Barta bounds for the 3pπ level of NB¹¹⁺ at R = 2.5

An electron in ℝ³ has H = −½Δ − 7/r_A − 5/r_B in atomic units, with A and B fixed 2.5 apart. With ξ = (r_A+r_B)/2.5 and η = (r_B−r_A)/2.5, 3pπ is ρe^(iφ)f(ξ)g(η), in cylindrical ρ and φ, where f has one node and g has no node. We enclose its energy E without any integral.

Bounds are rounded outwards (lower ones down, upper ones up). Gaps come from the printed bounds.

For E = −(8/25)p², 2r_Ar_B(H−E) acts on fg as the sum of
X = −(ξ²−1)∂² − 4ξ∂ + p²(ξ²−1) − 30ξ and Y = −(1−η²)∂² + 4η∂ + p²(1−η²) − 5η.
X's second eigenvalue α and Y's lowest β grow with p and cancel at 3pπ, so α + β ≥ 0 at some p proves E ≥ −(8/25)p². Barta's inequality, applied between the nodes, keeps them within the ranges of Xf/f and Yg/g for trial functions with the right numbers of nodes. These ratios have poles unless Xf and Yg vanish at the nodes.

From below, take p = 3.72, t = (ξ−1)/(ξ+1) in [0,1), and f = (ξ+1)^(2.04) e^(−3.72ξ)h(t). Then Xf/f has the term (7.44×4.04 − 30)ξ ≥ 0.0576, and the rest is −19.258 − 6.202t − [t(1−t)²h″ + (2 − 12.8t − 4.08t²)h′]/h. Put h = (t−0.151)exp(∫v dt) with v = ℓ + (t−0.151)(−0.01), where ℓ ≈ 0.119 has the least degree that makes Xf vanish at 0.151. That makes the rest
−6.253 − 0.109t + 0.096t² − 0.030t³ + 0.003t⁴ − 0.0001t⁵,
whose turning and end values are −6.253 at t = 0, −6.294 at 0.94 and −6.294 at 1. Adding the ξ term's 0.0576, α ≥ −6.24.
Put g = exp(∫v dη) with v = 1.43 + 1.8η. Then Yg/g = 13.838 − 5η − 13.838η² − (1−η²)(3.845 + 5.148η + 3.24η²) + 4η(1.43 + 1.8η)
= 9.994 − 4.428η − 6.034η² + 5.148η³ + 3.24η⁴,
whose turning and end values are 6.480 at η = −1, 10.668 at −0.29, 6.469 at 0.73 and 7.920 at 1. So β ≥ 6.46, α + β ≥ 0.22, and E ≥ −(8/25)(3.72)² ≥ −4.43. Here and below, coefficients are shown rounded, but each step and value uses the exact ones.

From above, take p = 3.655, and f = (ξ+1)^(2.103) e^(−3.655ξ)h(t). Then Xf/f has the term (7.31×4.103 − 30)ξ ≤ −0.00707, and the rest is −19.5789 − 6.5256t − [t(1−t)²h″ + (2 − 12.414t − 4.206t²)h′]/h. Put h = (t−0.1554)exp(∫v dt) with v = ℓ + (t−0.1554)(−0.018), where ℓ ≈ 0.1385 has the least degree that makes Xf vanish at 0.1554. That makes the rest
−6.9915 + 0.0155t + 0.0309t² − 0.0522t³ + 0.0057t⁴ − 0.0003t⁵,
whose turning and end values are −6.9915 at t = 0, −6.9817 at 0.61 and −6.9919 at 1. Adding the ξ term's −0.00707, α ≤ −6.988.
Put g = exp(∫v dη) with v = 2.603 + 0.387η. Then Yg/g = 13.3590 − 5η − 13.3590η² − (1−η²)(7.1626 + 2.0147η + 0.1498η²) + 4η(2.603 + 0.387η)
= 6.1964 + 3.3973η − 4.7982η² + 2.0147η³ + 0.1498η⁴,
whose turning and end values are −3.8640 at η = −1, 6.9629 at 0.57, 6.9327 at 0.86 and 6.9600 at 1. So β ≤ 6.963, α + β ≤ −0.025, and E ≤ −(8/25)(3.655)² ≤ −4.274.

At p = 3.72, α's floor −6.24 becomes −16.37 with the node 0.151 at 0.141, −8.26 with the node 0.151 at 0.161 and −6.23 without the coefficient −0.01. At p = 3.72, β's floor 6.46 becomes 2.20 without the coefficient 1.43 and −0.72 without the coefficient 1.8. A floor can rise here because the certificate's numbers were rounded. Without (ξ+1)^(2.04), Xf/f would fall like −15.12ξ and give no bound.

Tuning p, the nodes and the polynomials in the two exponents, of the listed degrees in t and η, gives these bounds on E. It starts from a fit to the finite-difference results below. The slack is how far the floors lie under α and β at the true p.
degrees | lower | upper | gap/(−E) | slack under α, β | time
1, 0 | −7.06 | −3.50 | 83% | 0.006, 12 | 70 ms
1, 1 | −5.76 | −4.24 | 35% | 0.006, 7 | 80 ms
2, 2 | −4.39 | −4.28 | 2.6% | 0.0006, 0.6 | 90 ms
2, 3 | −4.304 | −4.287 | 0.40% | 0.0006, 0.1 | 80 ms
3, 4 | −4.2911 | −4.2888 | 0.054% | 1×10⁻⁶, 0.009 | 0.1 s
4, 6 | −4.28997 | −4.28944 | 0.012% | <10⁻⁶, 0.002 | 0.3 s
5, 8 | −4.289739 | −4.289692 | 0.0011% | <10⁻⁶, 0.0001 | 0.2 s

Finite differences, uncertified, give E ≈ −4.28972 and α = −β ≈ −6.918, with f vanishing at t ≈ 0.155. At degree 2, the best Yg/g touches its floor at −1.00 (weight 0.07) and 0.72 (weight 0.93), the weights being the Lagrange multipliers of the search for the highest floor. As a distribution these have ⟨η⟩ = 0.60 and ⟨η²⟩ = 0.55, against the true 0.67 and 0.51.